The best order of 8 unequal ions in a linear harmonic trap

8 classical particles move on the x axis: 4 of kind A (charge q = 3, trap energy x²) and 4 of kind B (charge q = 4, trap energy 0.5x²). A pair at distance r adds qq′/r. Find the order in the ground state, and enclose its energy E₀.

Bounds, including the cost of other orders, are rounded outwards (lower ones down, upper ones up), and the closest rival's energy down and its slack up. Percentages come from the printed bounds.

Clusters first. Write each trap energy as kx²/2. The k total 12, so Lagrange's identity bounds the trap energy below by Σ_pairs kk′r²/24, and each pair can be minimized alone.
pair | number | energy | best r | minimum
AA | 6 | (1/6)r² + 9/r | 3 | 4.5000
AB | 16 | (1/12)r² + 12/r | 4.16 | 4.3267
BB | 6 | (1/24)r² + 16/r | 5.769 | 4.1602
So E₀ ≥ 121.18. The sum of a triple's three such pair energies has the minimum (certified as below) AAA 15.062 (×4), AAB 14.056 (×24), BAB 13.208 (×24), BBB 13.925 (×4). Each pair lies in 6 triples, and dividing the total by 6 gives E₀ ≥ 128.38. The 70 clusters of 4, divided by 15, give 135.57. The 56 clusters of 5, divided by 20, give 142.21.

In a fixed order each pair energy is convex in x′ − x, so it lies above its tangent at trial positions, a constant force qq′/r². The particles then decouple. With G the net force on one from the others, minimizing kx²/2 − Gx gives E ≥ E_trial − Σ (kx − G)²/(2k) for that whole order. Take BBAAAABB at −5.7, −3.5, −1.8, −0.6, 0.6, 1.8, 3.5, 5.7. For each later particle, a row gives the distance, the pair energy and the force on that particle.
B₁ | 2.2, 7.2727, 3.306 | 3.9, 3.0769, 0.789 | 5.1, 2.3529, 0.461 | 6.3, 1.9048, 0.302 | 7.5, 1.6, 0.213 | 9.2, 1.7391, 0.189 | 11.4, 1.4035, 0.123
B₂ | 1.7, 7.0588, 4.152 | 2.9, 4.1379, 1.427 | 4.1, 2.9268, 0.714 | 5.3, 2.2642, 0.427 | 7, 2.2857, 0.327 | 9.2, 1.7391, 0.189
A₃ | 1.2, 7.5, 6.25 | 2.4, 3.75, 1.563 | 3.6, 2.5, 0.694 | 5.3, 2.2642, 0.427 | 7.5, 1.6, 0.213
A₄ | 1.2, 7.5, 6.25 | 2.4, 3.75, 1.563 | 4.1, 2.9268, 0.714 | 6.3, 1.9048, 0.302
A₅ | 1.2, 7.5, 6.25 | 2.9, 4.1379, 1.427 | 5.1, 2.3529, 0.461
A₆ | 1.7, 7.0588, 4.152 | 3.9, 3.0769, 0.789
B₇ | 2.2, 7.2727, 3.306
particle | G | kx | slack
B₁ | −5.383 | −5.7 | 0.050
B₂ | −3.93 | −3.5 | 0.092
A₃ | −4.206 | −3.6 | 0.092
A₄ | −0.691 | −1.2 | 0.065
A₅ | 0.691 | 1.2 | 0.065
A₆ | 4.206 | 3.6 | 0.092
B₇ | 3.93 | 3.5 | 0.092
B₈ | 5.383 | 5.7 | 0.050
The rows' pair energies sum to 19.3499 + 20.4125 + 17.6142 + 16.0816 + 13.9908 + 10.1357 + 7.2727, and the trap adds 51.9400. The minimum for BBAAAABB is therefore in [156.19, 156.80].

trial for BBAAAABB | lower | upper | gap/E₀
equal spacing 1.6 from −5.6, matched to the equilibrium | 126 | 162 | 23%
equilibrium rounded to 0.1 | 156.19 | 156.80 | 0.39%
equilibrium rounded to 0.01 | 156.730 | 156.741 | 0.0070%
equilibrium rounded to 0.001 | 156.74031 | 156.74044 | 8.3×10⁻⁵%
Measured from the final upper bound, the cluster bounds leave 23%, 18%, 14% and 9.3%.

The closest rival, BAAAABBB, taken at −5, −2.8, −1.5, −0.3, 0.9, 2.3, 4.1, 6.1, has the unbalanced forces 0.03, −0.208, 0.071, −0.105, −0.723, 1.144, −0.542, 0.234, so it can't go below its energy less its slack, 160.978 − 0.975 = 160.003. Certifying all 38 orders (up to reflection) at their equilibria, in interval arithmetic, took 0.1 s. The table has the lowest 14 and the highest two.
rank | order | spacings | E, at least
1 | BBAAAABB | 2.12, 1.71, 1.24, 1.19, 1.24, 1.71, 2.12 | 156.74042
2 | BAAAABBB | 2.18, 1.31, 1.20, 1.19, 1.47, 1.74, 2.05 | 160.93
3 | BABAAABB | 2.13, 1.35, 1.38, 1.18, 1.24, 1.70, 2.11 | 162.06
4 | BAAABABB | 2.17, 1.30, 1.19, 1.31, 1.31, 1.68, 2.08 | 163.82
5 | BAABAABB | 2.16, 1.28, 1.28, 1.29, 1.23, 1.69, 2.10 | 164.14
6 | BABAABAB | 2.12, 1.34, 1.37, 1.18, 1.37, 1.34, 2.12 | 167.53
7 | ABAAABBB | 1.40, 1.48, 1.19, 1.19, 1.47, 1.73, 2.04 | 169.61
8 | BAAABBAB | 2.17, 1.29, 1.17, 1.29, 1.46, 1.31, 2.10 | 169.68
9 | BAABABAB | 2.15, 1.28, 1.26, 1.29, 1.37, 1.33, 2.11 | 169.78
10 | ABBAAABB | 1.35, 1.54, 1.37, 1.17, 1.23, 1.70, 2.10 | 171.31
11 | BAABBAAB | 2.14, 1.26, 1.25, 1.40, 1.25, 1.26, 2.14 | 172.22
12 | ABAABABB | 1.39, 1.48, 1.18, 1.30, 1.30, 1.67, 2.07 | 172.65
13 | ABABAABB | 1.38, 1.46, 1.27, 1.28, 1.22, 1.69, 2.09 | 173.15
14 | AABAABBB | 1.36, 1.27, 1.32, 1.18, 1.46, 1.72, 2.03 | 173.58
37 | AABBBABA | 1.30, 1.20, 1.37, 1.37, 1.23, 1.43, 1.34 | 195.63
38 | AABBBBAA | 1.30, 1.19, 1.36, 1.37, 1.36, 1.19, 1.30 | 200.46
The first equilibrium's energy is at most 156.74043. So 156.74042 ≤ E₀ ≤ 156.74043, and the ground state is BBAAAABB. Any inequivalent order costs at least 4.1 more, about 2.6% of E₀.